Is there a gap in a chain of 4 species with biased exchange?

Each site of an infinite chain has the states |0⟩, |1⟩, |2⟩, |3⟩, and H = Σhᵢ, where hᵢ acts on 2 consecutive sites as 3P₁ + 2P₂ + P₃ + P₄ + P₅, with orthogonal projectors on
P₁: |01⟩ − 3|10⟩
P₂: |02⟩ − 4|20⟩
P₃: |03⟩ − 2|30⟩
P₄: |13⟩ − 2|31⟩
P₅: 2|23⟩ − 3|32⟩
Bound Δ, the infimum of the positive spectrum over all finite defects and domain walls between zero-energy states.

All bounds are rounded outwards (lower ones down, upper ones up). The factor after “at least” comes from the printed bounds, and is rounded down.

The moves conserve the counts N(1), N(2) and N(3). Up to period 3, the repeating patterns on which no term acts are 0, 1, 2, 3, 12, 112 and 122.

Upper bounds. H maps a finite defect in such patterns only to other shapes and positions of it, and any positive level among these is at least Δ (z is the Bloch phase per step, tried at ±1). A search of hundreds of defects for low levels gave these examples:
- …000 2 000… only hops, in steps of 1. On it 17H = 34 − 8z − 8z⁻¹. At z = 1 this is 18/17.
- …000 3 000… only hops, in steps of 1. On it 5H = 5 − 2z − 2z⁻¹. At z = 1 this is 1/5.
- …222 3 222… only hops, in steps of 1. On it 13H = 13 − 6z − 6z⁻¹. At z = 1 this is 1/13.

On 3 sites, h₁+h₂ splits the strings on which it acts into connected classes. Those with the lowest nonzero levels are:
002 020 200 (and 1 more with this spectrum): [[2,−8,0], [−8,34,−8], [0,−8,32]]/17, eigenvalues 0, 26/17, 42/17
003 030 300 (and 3 more with this spectrum): [[1,−2,0], [−2,5,−2], [0,−2,4]]/5, eigenvalues 0, 3/5, 7/5
013 031 103 130 301 310: [[5,−4,−9,0,0,0], [−4,10,0,0,−4,0], [−9,0,29,−4,0,0], [0,0,−4,10,0,−4], [0,−4,0,0,11,−9], [0,0,0,−4,−9,35]]/10, characteristic polynomial x(5x − 3)(5x − 7)(25x³ − 200x² + 471x − 276), eigenvalues 0, 3/5, 0.876, 7/5, 3.26, …
023 032 203 230 302 320: [[470,−510,−520,0,0,0], [−510,986,0,0,−442,0], [−520,0,2301,−442,0,0], [0,0,−442,1224,0,−510], [0,−442,0,0,1014,−520], [0,0,0,−510,−520,2845]]/1105, eigenvalues 0, 0.620, 0.857, 1.38, 2.30, …
123 132 312: [[20,−30,0], [−30,58,−26], [0,−26,52]]/65, characteristic polynomial x(65x² − 130x + 56), eigenvalues 0, (65 − 3√65)/65, (65 + 3√65)/65
213 231 321: [[13,−26,0], [−26,72,−30], [0,−30,45]]/65, characteristic polynomial x(65x² − 130x + 49), eigenvalues 0, (65 − 4√65)/65, (65 + 4√65)/65
223 232 322 (and 1 more with this spectrum): [[4,−6,0], [−6,13,−6], [0,−6,9]]/13, eigenvalues 0, 7/13, 19/13

Lower bounds. Let εₘ be the least nonzero level of m consecutive terms with open ends. Terms more than 1 apart commute, so their products are ≥ 0, and ‖h‖ ≤ 3. Squaring the block and adding its translates, as Knabe did, then gives Δ ≥ (mεₘ − 3)/(m − 1), which no length below makes positive. A semidefinite program also finds a γ for which H² − γH splits into positive m-term pieces and positive distant products, so Δ ≥ γ.
m | largest matrix | εₘ ≥ | in the class of | unknowns in the program | γ | seconds
2 | 6 | 0.5038 | 213 | 5 | 0.0769230 | 0.04
3 | 12 | 0.3223 | 2213 | – | not run | 0.02
4 | 30 | 0.2370 | 22213 | – | not run | 0.07
5 | 90 | 0.1898 | 222213 | – | not run | 0.2

A short certificate, checked exactly, is M = {h₁,h₂} + ΣᵢΣ_P aᵢ(P) g(P) Pᵢ ≥ 0, where h = Σg(P) P:
projector | g | a₁, a₂ | g − Σa
P₁ | 3 | 3/2, 37/26 | 1/13
P₂ | 2 | 3/2, 11/26 | 1/13
P₃ | 1 | 1/2, 11/26 | 1/13
P₄ | 1 | 1/3, 23/39 | 1/13
P₅ | 1 | 6/13, 6/13 | 1/13
The anticommutators have total weight 1 at distance 1, as in H², and farther terms commute and have products ≥ 0. So the translates of M add up to at most H² − (1/13)H, and Δ ≥ 1/13. On the tightest classes of connected states on which a term acts, M is
002 020 200 (and 1 more with this spectrum): [[187,−956,832], [−956,5319,−5980], [832,−5980,10608]]/3757, eigenvalues 0, 0.402, 3.89
003 030 300 (and 1 more with this spectrum): [[55,−162,104], [−162,493,−338], [104,−338,260]]/650, characteristic polynomial x(32500x² − 40400x + 1407), eigenvalues 0, 0.0359, 1.21
012 102 120: eigenvalues 0, 0.318, 5.66
013 031 103 130 301 310: [[2683,−1700,−6669,1404,624,0], [−1700,3478,1404,0,−2496,1404], [−6669,1404,20337,−5184,0,624], [1404,0,−5184,2828,1404,−5980], [624,−2496,0,1404,5097,−10611], [0,1404,624,−5980,−10611,32873]]/3900, eigenvalues 0, 0.0679, 0.0928, 1.30, 6.09, …
023 032 203 230 302 320: eigenvalues 0, 0.0567, 0.102, 1.19, 3.76, …
113 131 311 (and 1 more with this spectrum): [[115,−308,156], [−308,837,−442], [156,−442,260]]/975, characteristic polynomial x(24375x² − 30300x + 749), eigenvalues 0, 0.0252, 1.22
123 132 312: [[360,−774,468], [−774,1681,−1040], [468,−1040,676]]/2535, characteristic polynomial x(12675x² − 13585x + 168), eigenvalues 0, 0.0125, 1.06
213 231 321: [[299,−910,468], [−910,2804,−1476], [468,−1476,810]]/2535, eigenvalues 0, 0.0128, 1.53
223 232 322 (and 1 more with this spectrum): [[24,−60,36], [−60,150,−90], [36,−90,54]]/169, eigenvalues 0 (×2), 228/169

The certificate meets the last defect's level, so Δ = 1/13 exactly. The level ε₅ exceeds Δ by a factor of at least 2.4.